Testing second-order perturbation theory for a quadratic-plus-quartic potential in three dimensions

(a) A particle in three dimensions has H = −∇² + V with V = r⁴/20 + r² (ħ²/2m = 1). E₀ is its lowest energy. Let C be the energy through second order in P = r⁴/20. First order is too high and the second-order term is negative, which suggests E₀ ≥ C. Prove or refute this.
(b) E₀ is its lowest energy with angular momentum ℓ = 2. The rest is as in (a).

Bounds are rounded outwards (lower ones down, upper ones up), energy variances are rounded up, and in the proof C is rounded towards E₀. Gaps and percentages come from the rounded numbers as printed.

(a) The ground state has no node, so work among radial states. Here ∇²ψ = ψ″ + 2ψ′/r, with weight r².

Without P the state is φ = e^(−r²/2), at energy 3. Averaging over the normalized φ², ⟨rⁿ⁺²⟩/⟨rⁿ⟩ = (n + 3)/2, so ⟨r²⟩ = 3/2, ⟨r⁴⟩ = 15/4, ⟨r⁶⟩ = 105/8 and ⟨r⁸⟩ = 945/16. Then the first order is ⟨r⁴/20⟩ = 3/16. The correction gφ solves −∇²g + 2rg′ = 3/16 − r⁴/20, and matching powers gives g = −r⁴/160 − r²/32. The second order is
  ⟨g(P − 3/16)⟩ = ⟨−r⁸/3200 − r⁶/640 + 3r⁴/2560 + 3r²/512⟩ = −189/10240 − 21/1024 + 9/2048 + 9/1024 = −33/1280
so C = 3 + 3/16 − 33/1280 = 4047/1280 < 3.1618.

Let E₁ be the next level in this sector. The harmonic potential V₀ = 36r²/25 has levels eₙ = (6/5)(4n + 3). Since
  V − V₀ + 1 = r⁴/20 − 11r²/25 + 1 = (1/20)(r² − 22/5)² + 4/125 ≥ 0
min–max gives E₁ ≥ 42/5 − 1 = 37/5. If E₁ ≥ ρ, then (H − E₀)(H − ρ) ≥ 0, so a state of mean energy η < ρ and variance σ² gives Temple's bounds η − σ²/(ρ − η) ≤ E₀ ≤ η.

For ψ = φ = e^(−9r²/16), (H − 27/8)ψ = (r⁴/20 − 17r²/64)φ. Averaging over the normalized φ², ⟨rⁿ⁺²⟩/⟨rⁿ⟩ = 4(n + 3)/9, so ⟨r²⟩ = 4/3, ⟨r⁴⟩ = 80/27, ⟨r⁶⟩ = 2240/243 and ⟨r⁸⟩ = 8960/243. Then
  (ψ, (H − 27/8)ψ) = ⟨r⁴/20 − 17r²/64⟩ = 4/27 − 17/48 = −89/432
  ‖(H − 27/8)ψ‖² = ⟨r⁸/400 − 17r⁶/640 + 289r⁴/4096⟩ = 112/1215 − 119/486 + 1445/6912 = 17537/311040
so η = 27/8 − 89/432 = 1369/432 and σ² = 17537/311040 − (89/432)² < 0.014. Thus E₀ ≥ 1369/432 − 0.014/(37/5 − 1369/432) > 3.1656. That exceeds C, so the claim is true here.

So 3.1656 ≤ E₀ ≤ 3.1690, a gap of 0.11% of the zero-point energy. Numerically (uncertified) E₀ ≈ 3.16723. On the same scale the lower bound misses it by 0.051%, and the upper by 0.056%. C ≈ 3.16172 lies below the numerical E₀ by 0.17% of that scale.

(b) Writing ψ = r²Yf(r), with Y a spherical harmonic, makes f a radial function in 7 dimensions, with ∇²f = f″ + 6f′/r and weight r⁶.

Without P the state is φ = e^(−r²/2), at energy 7. Averaging over the normalized φ², ⟨rⁿ⁺²⟩/⟨rⁿ⟩ = (n + 7)/2, so ⟨r²⟩ = 7/2, ⟨r⁴⟩ = 63/4, ⟨r⁶⟩ = 693/8 and ⟨r⁸⟩ = 9009/16. Then the first order is ⟨r⁴/20⟩ = 63/80. The correction gφ solves −∇²g + 2rg′ = 63/80 − r⁴/20, and matching powers gives g = −r⁴/160 − 9r²/160. The second order is
  ⟨g(P − 63/80)⟩ = ⟨−r⁸/3200 − 9r⁶/3200 + 63r⁴/12800 + 567r²/12800⟩ = −9009/51200 − 6237/25600 + 3969/51200 + 3969/25600 = −1197/6400
so C = 7 + 63/80 − 1197/6400 = 48643/6400 < 7.6005.

For real W(r), integrating ‖f′ + Wf‖² by parts gives H = A†A + U, with A = d/dr + W and U = V + div W − W², where div W = W′ + 6W/r (it is enough to treat f that vanish near r = 0). As A†A ≥ 0, E₀ ≥ inf U, and a number lies under U if the difference can be written with no negative term. With W = kr² + br + a, U = (1/20 − k²)r⁴ − 2bkr³ + (−2ak − b² + 1)r² + (8k − 2ab)r + 7b − a² + 6a/r, and inf U is largest near a = 0.0895, b = 0.933 and k = 0.0997. For W = r²/10 + 23r/25 + 11/100,
  div W = 4r/5 + 161/25 + 33/(50r) and W² = r⁴/100 + 23r³/125 + 2171r²/2500 + 253r/1250 + 121/10000
  U = r⁴/25 − 23r³/125 + 329r²/2500 + 747r/1250 + 64279/10000 + 33/(50r)
  r(U − 611/80) = r⁵/25 − 23r⁴/125 + 329r³/2500 + 747r²/1250 − 756r/625 + 33/50 = (r − 3/2)²[(1/25)r(r − 2)² + (12/125)(r − 97/60)² + 1481/37500] + 33/5000 ≥ 0
so E₀ ≥ 611/80 = 7.6375. That exceeds C, so the claim is true here.

Upper bound. The mean energy of any trial state is at least E₀. The state f = e^(−ar²/2) has ⟨rⁿ⁺²⟩/⟨rⁿ⟩ = (n + 7)/(2a), and kinetic energy 7a/2. So ⟨H⟩ = 7a/2 + 63/(80a²) + 7/(2a), which has a minimum near a = 1.18, and a = 6/5 gives E₀ ≤ 21/5 + 35/64 + 35/12 = 7357/960 < 7.6636.

So 7.6375 ≤ E₀ ≤ 7.6636, a gap of 0.34% of the height above the bottom of the well. Numerically (uncertified) E₀ ≈ 7.65764. On the same scale the lower bound misses it by 0.26%, and the upper by 0.078%. C ≈ 7.60047 lies below the numerical E₀ by 0.75% of that scale.